CH₃ torsion in 1,1,1-trifluoroethane: the A–E splitting

The CH₃ group of 1,1,1-trifluoroethane (SMILES CC(F)(F)F) turns about its C–C bond. In cm⁻¹, on 2π-periodic functions,

H = −5.39 d²/dφ² + V, V = 1130(1 − cos 3φ)/2 − 3(1 − cos 6φ)/2.

V was fitted to MP2/def2-TZVPP energies along a relaxed scan, and F = 5.39 comes from the reduced moment of inertia; the rounded numbers define H.

H mixes the waves exp(imφ) only within a class of m modulo 3. Let E_A and E_E be the lowest levels for m ≡ 0 and m ≡ 1, and bound δ = E_E − E_A. All claims are about this model, not about experiment.

Bounds, including derived ones, are rounded outwards (lower ones down, upper ones up). Widths, ratios and the difference of two Ritz values come from the printed numbers.

With c = cos 3φ, V = 562 − 565c + 3c² ≥ 0. The positive function exp(bc) has local energy Hψ/ψ = V + 48.51(bc − b²(1 − c²)). At b = 2.27 that is 312.0328 − 454.8823c + 252.9672c², least at c = 0.899, so by Barta's inequality both levels are at least 107.54.

In plane waves the diagonal is 5.39m² + 563.5, and m is coupled to m ± 3 by −282.5 and to m ± 6 by 0.75. For E_E keep the 5 waves m = −5, −2, 1, 4, 7, whose diagonal entries are 698.25, 585.06, 568.89, 649.74, 827.61. The lowest eigenvector of this block is about (0.274, 0.556, 0.631, 0.433, 0.174), and gives E_E ≤ 126.3.

Since V ≥ 0 and E_E ≤ 126.3, on the omitted waves H − E_E is at least the diagonal matrix 5.39m² − 126.3, which is 218.66 at m = −8, 412.7 at m = 10, 525.89 at m = −11 and 784.61 at m = 13, and larger beyond. Eliminating them (a Schur complement) therefore takes at most Σₘ H_am H_mb/(5.39m² − 126.3) from the block, as a matrix in a and b. The corners lose 282.5²/218.66 + 0.75²/525.89 = 364.98 at m = −5 and 282.5²/412.7 + 0.75²/784.61 = 193.38 at m = 7; the off-diagonal entries beside them lose −0.969 and −0.513, and the diagonal loses 0.00257 at m = −2 and 0.00136 at m = 4. With 59.0 subtracted from its diagonal, the lowered block has the positive pivots 274.3, 237.1, 175.1, 137.8, 3.1. So E_E ≥ 59.0.

Keeping more waves of least |m| in each class gives (fewer than 3 do not bound δ, and are left out):

waves | E_A | E_E | δ | width/final δ | time
3 | [−12395, 188] | ≤ 192.1 | no bound | – | 6 ms
5 | [87.2, 124.3] | [59.0, 126.3] | [−66, 40] | 1.1×10⁷ | 20 ms
7 | [112.5, 114.4] | [111.9, 114.7] | [−2.5, 2.2] | 470000 | 40 ms
9 | [113.395, 113.455] | [113.37, 113.49] | [−0.09, 0.10] | 19000 | 100 ms
11 | [113.4155, 113.4167] | [113.4151, 113.4176] | [−0.0016, 0.0021] | 370 | 70 ms
13 | [113.415798, 113.415813] | [113.415804, 113.415838] | [−0.9×10⁻⁵, 4.0×10⁻⁵] | 4.9 | 100 ms
15 | [113.41580153, 113.41580164] | [113.41581141, 113.41581170] | [0.977×10⁻⁵, 1.017×10⁻⁵] | 0.040 | 100 ms
17 | [113.41580154694, 113.41580154742] | [113.4158114569, 113.4158114585] | [9.9094×10⁻⁶, 9.9116×10⁻⁶] | 0.00022 | 200 ms
19 | [113.415801547001, 113.415801547003] | [113.415811457149, 113.415811457156] | [9.910146×10⁻⁶, 9.910155×10⁻⁶] | 9.1×10⁻⁷ | 200 ms

With 3 waves the omitted floor, 134.75 at |m| = 5, is not above the rounded upper bound 192.1, so E_E has no Schur bound. Barta's bound misses E_A by 5.9, or 600000 times δ, and the Schur bound overtakes it with 7 waves. The two levels' brackets separate with 15 waves. The difference of two Ritz values is no bound: with 13 waves it is 2.5×10⁻⁵. For 1,1,1-trifluoroethane the splitting is 297.09 to 297.10 kHz, 1.84×10⁻⁶ of the free rotor's value 5.39 cm⁻¹.

Changing one thing at a time:

change | waves | E_A | δ | lower end/9.910146×10⁻⁶
CD₃ (F = 2.79) | 23 | [82.222, 82.223] | [4.644×10⁻⁹, 4.645×10⁻⁹] | 0.000469
CT₃ (F = 1.93) | 29 | [68.607, 68.608] | [1.886×10⁻¹¹, 1.887×10⁻¹¹] | 1.90×10⁻⁶
cos 6φ term dropped | 19 | [113.94, 113.95] | [9.68870×10⁻⁶, 9.68872×10⁻⁶] | 0.978
coefficient 1130 lowered to 960 | 17 | [104.20, 104.21] | [3.961×10⁻⁵, 3.962×10⁻⁵] | 4.00
coefficient 1130 raised to 1300 | 19 | [121.95, 121.96] | [2.717×10⁻⁶, 2.718×10⁻⁶] | 0.274

Without the term in cos 6φ H is Mathieu's operator with q = 1130/48.51 ≈ 23.2942. The deep-well formula 291.06·√(2/π)·q^(3/4)·exp(−4√q) gives 1.016×10⁻⁵, which is 1.05 times the certified 9.68870×10⁻⁶.

Gaps and ratios use the printed bounds unless stated. Intermediate decimals and uncertified values are each rounded from full precision. The final splitting is the row with 19 waves.